Frustrating spins 1/2 on a triangulated polyhedron with 8 vertices

All 8 sites have spin s = 1/2. H = Σ J Sᵢ·Sⱼ over 18 bonds:
J = 2 on 2–5, 3–8, 6–7
J = 1 on 1–2, 1–3, 2–4, 3–4, 5–6, 6–8
J = x on 1–4, 2–3, 2–6, 3–6, 4–5, 4–7, 4–8, 5–7, 7–8
As x rises from 0, bound the first point x* at which the ground state's total spin changes.

Bounds are rounded outwards (lower ones down, upper ones up), and the intercepts and slopes of the states' lines are rounded up. Percentages come from the printed bounds.

Write H = A + xB. For x ≤ 0, Lieb–Mattis applies to the sublattices {1,4,5,7,8} and {2,3,6}, of spins 5×1/2 = 5/2 and 3×1/2 = 3/2, so S = 1. Let E be the lowest energy with S = 1, and F that of the other 4 sectors. Certified diagonalization (<0.1 s) gives, at x = 0:
S | multiplets | energy ≥ | slope ⟨B⟩ ≤
0 | 14 | −4.605 | −0.348
1 | 28 | −5.206 | 1.390
2 | 20 | −3.127 | 1.794
3 | 7 | −0.281 | 2.185
4 | 1 | 2.999 | 2.251

Split B into solvable pieces, with S(…) summing spins:
  0.5 S(2,3,6)² ≥ 0.5×(1/2)×(3/2) = 0.375
  0.5 S₄·S(1,5) ≥ −0.5×(1/2)×(1 + 1) = −0.5; likewise S₄·S(1,8)
  0.25 S(4,5,7)² ≥ 0.25×(1/2)×(3/2) = 0.1875; likewise S(4,7,8)²
  0.5 S₇·S(5,8) ≥ −0.5×(1/2)×(1 + 1) = −0.5
Pairs in several pieces get their full J: 2×0.5 = 1 on 1–4, 4–5, 4–7, 5–7 (and pairs equivalent by symmetry). Subtract the squares' s(s+1) terms, 3×0.75 = 2.25. So B ≥ 0.375 − 2×0.5 + 2×0.1875 − 0.5 − 2.25 = −3. By Weyl, F ≥ −4.605 − 3x while E's state at x = 0 gives E ≤ −5.205 + 1.39x, so x* ≥ 0.6/4.39 ≥ 0.136.

E and F are concave, so they lie above their chords and below their states' lines ⟨A⟩ + x⟨B⟩. The spin holds while one of E's lines is under F's chords, and has changed once one of F's lines is under E's chords. A coarse scan first finds the spin changed at x = 0.5, so start there.
x = 0.5: E ≥ −4.732 with line −4.944 + 0.426x, and F ≥ −4.988 (S = 0) with line −4.466 − 1.041x.
  −4.944 + 0.426x minus F's chord is −0.339 at 0 and 0.257 at 0.5, so x* ≥ 0.5×0.339/0.596 ≥ 0.284.
  −4.466 − 1.041x minus E's chord is 0.74 at 0 and −0.2545 at 0.5, so x* ≤ 0.5×0.74/0.9945 ≤ 0.373.
x = 0.35: E ≥ −4.821 with line −5.086 + 0.76x, and F ≥ −4.842 (S = 0) with line −4.525 − 0.902x.
  −5.086 + 0.76x minus F's chord is −0.481 at 0 and 0.022 at 0.35, so x* ≥ 0.35×0.481/0.503 ≥ 0.3346.
  −4.525 − 0.902x minus E's chord is 0.681 at 0 and −0.0197 at 0.35, so x* ≤ 0.35×0.681/0.7007 ≤ 0.3402.
x = 0.337: E ≥ −4.8308 with line −5.0961 + 0.7875x, and F ≥ −4.8295 (S = 0) with line −4.5295 − 0.8898x.
  [0, 0.337] is safe: at worst, at 0.337, −4.8307 < −4.8295.
  −5.0961 + 0.7875x minus F's chord is −0.0012125 at 0.337 and 0.021525 at 0.35, so x* ≥ 0.337 + 0.013×0.0012125/0.0227375 ≥ 0.3376.
  −4.5295 − 0.8898x minus E's chord is 0.0014374 at 0.337 and −0.01993 at 0.35, so x* ≤ 0.337 + 0.013×0.0014374/0.0213674 ≤ 0.3379.

So 0.3376 ≤ x* ≤ 0.3379. The width is 0.089% of the lower end, and Weyl's bound reached 40% of that end. To first order in x, S = 0 would cross at (−4.605 + 5.206)/(1.39 + 0.348) ≈ 0.346. Classical spins start to cant near 0.224. Further diagonalization finds a ground state with S = 0 at x = 0.339, 0.5, 1, 1.5, 2, 3, 5 and 10.